Do 5dπ and 5gφ cross in LiH³⁺?

An electron in ℝ³ has H = −½Δ − 3/r_A − 1/r_B in atomic units, with A and B fixed R apart. In ξ = (r_A+r_B)/R and η = (r_B−r_A)/R, the level 5dπ has axial angular momentum m = 1, 2 nodes in ξ and one node in η, and 5gφ has m = 3, no node in ξ and one node in η (the names are those of the united atom). Are their energies E(R) ever equal?

Bounds are rounded outwards (lower ones down, upper ones up). The column "apart by at least" and the percentage come from the printed bounds.

5dπ starts from charge 4's 5d as −8/25 − 0.003657R². 4pπ and 5dπ never cross, so at large R they end at −9/32 (n = 4 on A) and −9/50 (n = 5 on A), 5dπ with parabolic numbers n₁ = 2, n₂ = 1. There it is about −9/50 − 1/R + 5/(2R²).
5gφ starts from charge 4's 5g as −8/25 + 0.0003879R². 4fφ and 5gφ never cross, so at large R they end at −9/32 (n = 4 on A) and −9/50 (n = 5 on A), 5gφ with parabolic numbers n₁ = 0, n₂ = 1. There it is about −9/50 − 1/R − 5/(2R²).
These series put 5dπ lower at small R and 5gφ lower at large R.

With E = −2p²/R², 2r_Ar_B(H−E) is the sum of X = −∂(ξ²−1)∂ + m²/(ξ²−1) + p²(ξ²−1) − 4Rξ on ξ > 1 and Y = −∂(1−η²)∂ + m²/(1−η²) + p²(1−η²) − 2Rη on |η| < 1. 5dπ pairs X's third eigenvalue α with Y's second β, and 5gφ the lowest with the second. As α + β grows with p and vanishes at the level, a level is above a trial energy exactly when its α + β > 0 there. On Laguerre and Legendre series, X and Y are diagonal plus a sum of squares. Dropping the squares beyond a cut gives exact floors under α and β, and zeroing the coefficients beyond it gives ceilings.
At R = 2 and p = 0.799, 5dπ has α ≤ −6.56 and β ≤ 6.53, so α + β ≤ −0.03; 5gφ has α ≥ −20.37 and β ≥ 20.42, so α + β ≥ 0.05. So 5dπ < −2(0.799/2)² < 5gφ.
At R = 3 and p = 1.19, 5dπ has α ≥ −6.9 and β ≥ 7.1, so α + β ≥ 0.2; 5gφ has α ≤ −21.05 and β ≤ 20.96, so α + β ≤ −0.09. So 5gφ < −2(1.19/3)² < 5dπ.
Hence they cross between 2 and 3. At 3, cuts at N Laguerre and L Legendre terms give:
N | L | 5gφ | 5dπ | apart by at least | time
4 | 3 | [−0.335, −0.315] | [−0.345, −0.307] | overlap | 20 ms
5 | 5 | [−0.31600, −0.31597] | [−0.31117, −0.31098] | 0.0048 | 20 ms
5 | 7 | [−0.31598, −0.31597] | [−0.31101, −0.31099] | 0.00496 | 20 ms

Bisecting [2, 3], with cuts that enclose each level to 1/30 of their difference before rounding:
R | 5dπ | 5gφ | lower | N, L (each the larger of the two levels')
2.5 | [−0.3161, −0.3160] | [−0.3173, −0.3172] | 5gφ | 5, 6
2.2 | [−0.31859, −0.31857] | [−0.31795, −0.31794] | 5dπ | 6, 6
2.4 | [−0.31694, −0.31692] | [−0.31753, −0.31751] | 5gφ | 6, 6
2.3 | [−0.317784, −0.317782] | [−0.317738, −0.317736] | 5dπ | 7, 6
2.35 | [−0.31737, −0.31736] | [−0.31764, −0.31762] | 5gφ | 6, 6
2.32 | [−0.317617, −0.317614] | [−0.317696, −0.317694] | 5gφ | 6, 6
2.31 | [−0.317700, −0.317699] | [−0.317717, −0.317716] | 5gφ | 7, 7
2.305 | [−0.317742, −0.317740] | [−0.317727, −0.317726] | 5dπ | 7, 7
A crossing lies in [2.305, 2.31], a range of 0.22%. The product RE falls as R grows, by the virial theorem, so the energy there is between 2.31×(−0.3177)/2.305 ≥ −0.3184 and 2.305×(−0.31774)/2.31 ≤ −0.3170, using long cuts for 5dπ's floor at 2.31 and its ceiling at 2.305.

There, uncertified, 5dπ has kinetic energy 0.299, ⟨ξ⟩ = 3.44 and ⟨η⟩ = −0.04 in its eigenfunctions of X and Y, and 5gφ has 0.313, 5.06 and 0.02, so the slopes differ by 0.014/2.31 ≈ 0.0061.

Since RE falls, on a stretch [x, y] the difference 5dπ − 5gφ is at least (y × 5dπ's floor at y − x × 5gφ's ceiling at x)/y:
on [5.6, 6], (5.6×0.304 − 6×0.28)/6 ≥ 0.00373;
on [5.25, 5.6], (5.25×0.306 − 5.6×0.284)/5.6 ≥ 0.00287;
on [4.95, 5.25], (4.95×0.308 − 5.25×0.287)/5.25 ≥ 0.00340;
on [4.7, 4.95], (4.7×0.309 − 4.95×0.29)/4.95 ≥ 0.00339;
on [4.48, 4.7], (4.48×0.31 − 4.7×0.293)/4.7 ≥ 0.00248;
on [4.29, 4.48], (4.29×0.311 − 4.48×0.295)/4.48 ≥ 0.00281;
on [4.12, 4.29], (4.12×0.311 − 4.29×0.297)/4.29 ≥ 0.00167;
on [3, 3.041], (3×0.3159 − 3.041×0.3106)/3.041 ≥ 0.00104.
With 13 more such stretches, not shown, that excludes a crossing from 3 to 6.